A waveguide of width 4 with two bulges

x | 0 | 4 | 6 | 8 | 10 | 12 | 13 | 17 | 20 | 26
ceiling | 4 | 5 | 7 | 8 | 8 | 5 | 7 | 7 | 8 | 4
floor | 0 | 0 | 0 | 0 | 0 | 0 | 0 | 0 | 0 | 0

Two hard walls run straight between these heights, and level beyond them. Bound the eigenvalues λₙ of −∇² below the continuum.

Bounds are rounded outwards (lower ones down, upper ones up), and all levels with the potential V are rounded down. Gaps and percentages come from the printed numbers.

The continuum's edge is π²/16 = 0.6168503. A cross-section of width w costs at least V = π²/w², so the lowest level of −f″ + Vf is a lower bound. Trial states f(x) times the local transverse ground state instead see W = V + (π²(a² + ab + b²)/3 + (a − b)²/4)/w², where a and b are the floor's and ceiling's slopes. So every level of −f″ + Wf is an upper bound (Born–Huang).

x | w | a, b | Ww²
0 to 4 | 4 to 5 | 0, 1/4 | 49π²/48 + 1/64 = 10.09
4 to 6 | 5 to 7 | 0, 1 | 4π²/3 + 1/4 = 13.41
6 to 8 | 7 to 8 | 0, 1/2 | 13π²/12 + 1/16 = 10.75
8 to 10 | 8 | 0, 0 | π² = 9.870
10 to 12 | 8 to 5 | 0, −3/2 | 7π²/4 + 9/16 = 17.83
12 to 13 | 5 to 7 | 0, 2 | 7π²/3 + 1 = 24.03
13 to 17 | 7 | 0, 0 | π² = 9.870
17 to 20 | 7 to 8 | 0, 1/3 | 28π²/27 + 1/36 = 10.26
20 to 26 | 8 to 4 | 0, −2/3 | 31π²/27 + 1/9 = 11.44

At the energy edge − κ², the solution that decays on the left starts with f′/f = κ. By Sturm, a level lies lower exactly if f has a node or ends with f′/f < −κ. In unit steps, integrate with each step's least V at κ = 0.65, and with its largest W at κ = 0.59. The integration carries unrounded values.

to x | w there | least V | f′/f | largest W | f′/f
1 | 17/4 | 0.546 | 0.610 | 0.631 | 0.598
2 | 9/2 | 0.487 | 0.564 | 0.559 | 0.558
3 | 19/4 | 0.437 | 0.518 | 0.498 | 0.508
4 | 5 | 0.395 | 0.475 | 0.447 | 0.457
5 | 6 | 0.274 | 0.378 | 0.536 | 0.495
6 | 7 | 0.201 | 0.280 | 0.372 | 0.403
7 | 15/2 | 0.175 | 0.203 | 0.219 | 0.250
8 | 8 | 0.154 | 0.135 | 0.191 | 0.136
9 | 8 | 0.154 | 0.083 | 0.154 | 0.015
10 | 8 | 0.154 | 0.039 | 0.154 | −0.103
11 | 13/2 | 0.154 | −0.002 | 0.422 | 0.048
12 | 5 | 0.234 | 0.037 | 0.713 | 0.419
13 | 7 | 0.201 | 0.043 | 0.961 | 0.734
14 | 7 | 0.201 | 0.048 | 0.201 | 0.380
15 | 7 | 0.201 | 0.052 | 0.201 | 0.224
16 | 7 | 0.201 | 0.056 | 0.201 | 0.126
17 | 7 | 0.201 | 0.060 | 0.201 | 0.051
18 | 22/3 | 0.184 | 0.046 | 0.209 | −0.009
19 | 23/3 | 0.168 | 0.019 | 0.191 | −0.090
20 | 8 | 0.154 | −0.021 | 0.175 | −0.207
21 | 22/3 | 0.154 | −0.064 | 0.213 | −0.334
22 | 20/3 | 0.184 | −0.079 | 0.257 | −0.519
23 | 6 | 0.222 | −0.056 | 0.318 | −0.963
24 | 16/3 | 0.274 | 0.023 | 0.402 | −10.7
25 | 14/3 | 0.347 | 0.164 | 0.525 | node
26 | 4 | 0.453 | 0.350 | 0.715 | –

The first ends above −0.65 with no node, so no level is below 0.1943. The second has a node, so λ₁ ≤ 0.2688. These and finer steps give these levels, where with V only the first is a bound:

step | levels with V | with W
1 | 0.2025, 0.2455, 0.3462, 0.4530, 0.5569 | 0.2626, 0.3307, 0.4409, 0.5917
1/4 | 0.2148, 0.2562, 0.3618, 0.4742, 0.5727 | 0.2519, 0.3088, 0.4191, 0.5604, 0.61349
1/32 | 0.2185, 0.2598, 0.3667, 0.4811, 0.5776 | 0.2489, 0.3033, 0.4134, 0.5509, 0.60889

Cutting off a lead 1.5 widths down with a Robin wall of coefficient κ leaves a tail that costs at least its threshold minus κ². So λₙ is at least the smaller of that and the cut region's n-th level, which finite elements bound by Lehmann–Goerisch. The same functions, with tails that decay at the rate κ, give upper bounds. Binding is the edge minus the upper bound.

n | κ | lower | upper | binding/edge | gap/binding
1 | 0.6157 | 0.237575 | 0.237580 | 61.5% | 0.0013%
2 | 0.5759 | 0.285099 | 0.285102 | 53.8% | 0.00090%
3 | 0.473 | 0.393016 | 0.393020 | 36.3% | 0.0018%
4 | 0.3233 | 0.512259 | 0.512268 | 17.0% | 0.0086%
5 | 0.1757 | 0.585948 | 0.585953 | 5.01% | 0.016%

Neumann cuts at x = 0 and 26 leave level 6 at or above 0.6819, so exactly five levels lie below the edge. Of the binding energies of the first five, in steps of 1/32, V gives 105%, 108%, 112%, 130% and 127%, and W gives 97%, 95%, 91%, 63% and 26%.